Rabi model: bounds on ⟨σz⟩

A doublet (σz = ±1, σ₊ = σ₋† = |↑⟩⟨↓|) couples to an untruncated oscillator a. In units of a's quantum,
H = a†a + 0.5σz + 0.2(a + a†)(σ₊ + σ₋).
Enclose ⟨σz⟩ in the lowest of the states that H connects to |0,↓⟩ (no quanta).

Bounds are rounded outwards (lower ones down, upper ones up), and pivots are rounded down. Widths come from the printed numbers.

aσ₊ annihilates |0,↓⟩, and a†σ₊ and a†σ₋ alternately generate |0,↓⟩, |1,↑⟩, |2,↓⟩, |3,↑⟩, |4,↓⟩, …. In this chain d(n) = ⟨n|H|n⟩ and β(n) = ⟨n−1|H|n⟩², counting sites from 0.
|2j,↓⟩: d(2j) = 2j − 0.5, β(2j) = 0.04(2j).
|2j+1,↑⟩: d(2j+1) = (2j+1) + 0.5 = 2j + 1.5, β(2j+1) = 0.04(2j+1).
Thus d = −0.5, 1.5, 1.5, 3.5, 3.5, 5.5, 5.5, 7.5, … and β = 0, 0.04, 0.08, 0.12, 0.16, 0.2, 0.24, 0.28, ….

The lowest state is a trial state for H + εσz, whose lowest level therefore obeys E(ε) ≤ E(0) + ε⟨σz⟩. So E(0) is needed from above, and E(±ε) from below. The state ψ = (50, −5, 1) has Σψ² = 2526 and Σdψ² = −1250 + 37.5 + 1.5 = −1211, and the links subtract 2(250√0.04 + 5√0.08) ≥ 102.82, so ⟨H⟩ ≤ (−1211 − 102.82)/2526 ≤ −0.5201. Its own value of σz, (−2500 + 25 − 1)/2526 ≈ −0.980, is no bound.

For ε = 0.05, d(2j) = 2j − 0.55 and d(2j+1) = 2j + 1.55. For any weight q > 0, a link can lower the energy by at most qψ(n)² + (β/q)ψ(n−1)², by a completed square. So H ≥ diag R, with R(n) = d(n) − q(n) − β(n+1)/q(n+1) and q(0) = 0. The weights q(2j) = 0.8(2j) and q(2j+1) = 0.8(2j+1) give
R(2j) = 2j − 0.55 − 0.8(2j) − 0.05 = 0.4j − 0.6,
R(2j+1) = 2j + 1.55 − 0.8(2j+1) − 0.05 = 0.4j + 0.7.
Beyond site 3, R(n) ≥ R(4) = 0.2 ≥ x = −0.5694, so there the pivots of H − x, eliminated inwards by p(n) = d(n) − x − β(n+1)/p(n+1), are at least q(n). From q(4) = 3.2, rounding down:
p(3): 4.1194 − 0.16/3.2 → 4.0694
p(2): 2.0194 − 0.12/4.0694 → 1.9899
p(1): 2.1194 − 0.08/1.9899 → 2.0791
p(0): 0.0194 − 0.04/2.0791 → 0.0001
All are positive, so E(0.05) ≥ −0.5694.

For ε = −0.05, d(2j) = 2j − 0.45 and d(2j+1) = 2j + 1.45. The same q gives R(2j) = 0.4j − 0.5 and R(2j+1) = 0.4j + 0.6. Beyond site 3, R(n) ≥ R(4) = 0.3 ≥ x = −0.4714, and from q(4) = 3.2:
p(3): 3.9214 − 0.16/3.2 → 3.8714
p(2): 2.0214 − 0.12/3.8714 → 1.9904
p(1): 1.9214 − 0.08/1.9904 → 1.8812
p(0): 0.0214 − 0.04/1.8812 → 0.0001
So E(−0.05) ≥ −0.4714.

Hence ⟨σz⟩ ≥ (−0.5694 + 0.5201)/0.05 = −0.986 and ⟨σz⟩ ≤ (−0.5201 + 0.4714)/0.05 = −0.974. With more digits in the energies:
last site kept | ε | lower | upper | width/range of σz
1 | ±0.1 | −0.987 | −0.972 | 0.0075
1 | ±0.01 | −1.030 | −0.929 | 0.051
1 | ±0.001 | −1.48 | −0.48 | 0.50
3 | ±0.1 | −0.9817 | −0.9775 | 0.0021
3 | ±0.01 | −0.98001 | −0.97959 | 2.1e-4
3 | ±0.001 | −0.97990 | −0.97970 | 1.0e-4
5 | ±0.1 | −0.9817 | −0.9775 | 0.0021
5 | ±0.01 | −0.98000 | −0.97959 | 2.1e-4
5 | ±0.001 | −0.979822 | −0.979781 | 2.1e-5

The curvature −E″(0) ≈ 0.040 adds about 0.040|ε| to the width at small ε, while errors in the energies are divided by |ε|. From the row with last site 5 and ε = ±0.001, −0.979822 ≤ ⟨σz⟩ ≤ −0.979781.